Consistent marginals for the spin-½ Heisenberg bond-alternating chain with four-spin exchange

Each cell n ∈ ℤ has spins aₙ and bₙ of length ½ (ħ = 1), and

H = Σₙ [aₙ·bₙ + 0.5 bₙ·aₙ₊₁ − 0.4 [(aₙ·bₙ)(aₙ₊₁·bₙ₊₁) + (bₙ·aₙ₊₁)(bₙ₊₁·aₙ₊₂)]].

Bound the ground-state energy per cell, e, by requiring a cluster's density matrix to look translation invariant.

Gaps and percentages come from the printed, rounded numbers, unless stated otherwise.

On the consecutive sites a₁, b₁, a₂, b₂, a₃, b₃ (written a₁…b₃), sharing each term equally among its copies gives

K = (1/3) (a₁·b₁ + a₂·b₂ + a₃·b₃) + (1/4) (b₁·a₂ + b₂·a₃) − (1/5) [(a₁·b₁)(a₂·b₂) + (a₂·b₂)(a₃·b₃)] − (2/5) (b₁·a₂)(b₂·a₃),

whose translates add up to H. The sectors of K begin at −1.028882 for total spin 0 (5 multiplets), −0.731 for 1 (9), −0.055 for 2 (5) and 0.325 for 3 (1). So e ≥ −1.02889 (bounds are verified and rounded outwards). Averaged over translations, the true state has the same reduced density matrix (marginal) on a₁…b₂ and a₂…b₃, and minimizing ⟨K⟩ under that condition raises the bound to −1.02592. To see what matters, each row below requires one more operator to have the same mean on all its copies in the cluster. Each was picked for its gain and simplicity, from up to 13 tried at that step.

operator | copies' means in the previous optimal density matrix | e ≥ | part of the full gain so far
aₙ·bₙ | −0.689, −0.670, −0.689 | −1.02592 | 100%

The multipliers of these conditions add terms that cancel between translates. Rounded, they give the certificate

K′ = 0.2 a₁·b₁ + 0.6 a₂·b₂ + 0.2 a₃·b₃ + 0.25 b₁·a₂ + 0.25 b₂·a₃ − 0.2 (a₁·b₁)(a₂·b₂) − 0.2 (a₂·b₂)(a₃·b₃) − 0.4 (b₁·a₂)(b₂·a₃).

The sectors of K′ begin at −1.025942 for total spin 0, −0.793 for 1, −0.263 for 2 and 0.325 for 3. So e ≥ −1.02595. The last row's −1.02592 uses the multipliers before rounding, in a separate certificate.

On b₁…b₄, equal shares give −1.01595, and equal marginals on b₁…b₃ and b₂…b₄ give −1.00683.

operator | copies' means in the previous optimal density matrix | e ≥ | part of the full gain so far | lost if only this row is dropped (from unrounded values)
aₙ·bₙ | −0.672, −0.701, −0.728 | −1.00904 | 76% | 13%
bₙ·bₙ₊₁ | 0.118, 0.077, 0.112 | −1.00705 | 98% | 4%
bₙ·aₙ₊₁ | −0.131, −0.133, −0.130 | −1.00693 | 99% | 1%

Rounded, the multipliers of these conditions give

K″ = 0.6 a₂·b₂ + 0.4 a₃·b₃ + 0.2 b₁·a₂ + 0.1 b₂·a₃ + 0.2 b₃·a₄ − 0.2 (a₂·b₂)(a₃·b₃) − 0.2 (a₃·b₃)(a₄·b₄) − 0.2 (b₁·a₂)(b₂·a₃) − 0.2 (b₂·a₃)(b₃·a₄) + 0.1 b₁·b₂ − 0.2 b₂·b₃ + 0.1 b₃·b₄.

The sectors of K″ begin at −1.007081 for total spin ½, −0.870 for 3/2, −0.258 for 5/2 and 0.325 for 7/2. So e ≥ −1.00709. The last row's −1.00693 uses the multipliers before rounding, and the full −1.00683 uses all the conditions, in separate certificates.

Matrix-product states of bond dimension χ give e ≤ −0.981 (χ = 2), −0.99984 (χ = 4), −1.00011 (χ = 8) and −1.00012 (χ = 16 to 32). The best product state found has −0.42500, so the correlation energy is about 0.57512. The table's three lower bounds impose no condition, equal means for the terms of H, and equal marginals. The gap from the third to −1.00012 is given relative to the correlation energy.

best cluster tried of each length | states | no condition | terms of H | marginals | gap | time
a₁…a₃ | 32 | −1.0288 | −1.02592 | −1.02592 | 4.5% | 0.03 s
a₁…b₃ | 64 | −1.02889 | −1.02592 | −1.02592 | 4.5% | 0.04 s
b₁…b₄ | 128 | −1.01595 | −1.0069 | −1.00683 | 1.2% | 0.03 s
a₁…b₄ | 256 | −1.017 | −1.0069 | −1.00683 | 1.2% | 0.09 s
a₁…a₅ | 512 | −1.012 | −1.0024 | −1.0021 | 0.34% | 0.1 s
a₁…b₅ | 1024 | −1.012 | −1.0024 | −1.0021 | 0.34% | 0.4 s
a₁…a₆ | 2048 | −1.0090 | −1.00092 | −1.00072 | 0.10% | 5 s

Hence −1.00072 ≤ e ≤ −1.00012. The lower bound comes from the marginals on a₁…a₆, by a separate certificate that is not printed. On a₁…a₆, operators outside H close 25% of the gap left at −1.00092.

uncertified mean | optimum on 6 spins | on 11 | trial state
aₙ·bₙ | −0.684 | −0.722 | −0.724
bₙ·aₙ₊₁ | −0.186 | −0.105 | −0.100
(aₙ·bₙ)(aₙ₊₁·bₙ₊₁) | 0.505 | 0.534 | 0.537
(bₙ·aₙ₊₁)(bₙ₊₁·aₙ₊₂) | 0.117 | 0.032 | 0.027

The optimum has entropy under 0.01 bits on a₁…b₃ but 0.46 on a₁…b₂, a drop that no translation-invariant state can have. On a₁…a₆ the drop is 0.14 bits.

With coefficient g on O = (aₙ·bₙ)(aₙ₊₁·bₙ₊₁) + (bₙ·aₙ₊₁)(bₙ₊₁·aₙ₊₂), equal marginals within a₁…a₅ and freshly optimized trial states with χ ≤ 16 give:

g | e ≥ | e ≤ | product state | gap | ⟨O⟩ at the optimum | in the trial state
−0.2 | −0.88877 | −0.88783 | −0.40000 | 0.19% | 0.563 | 0.559
−0.4 | −1.0021 | −1.00012 | −0.42500 | 0.34% | 0.569 | 0.564
−0.6 | −1.1165 | −1.1132 | −0.4500 | 0.50% | 0.574 | 0.567
−0.8 | −1.2317 | −1.2270 | −0.4750 | 0.63% | 0.578 | 0.570
−1.2 | −1.4638 | −1.4557 | −0.5250 | 0.87% | 0.583 | 0.573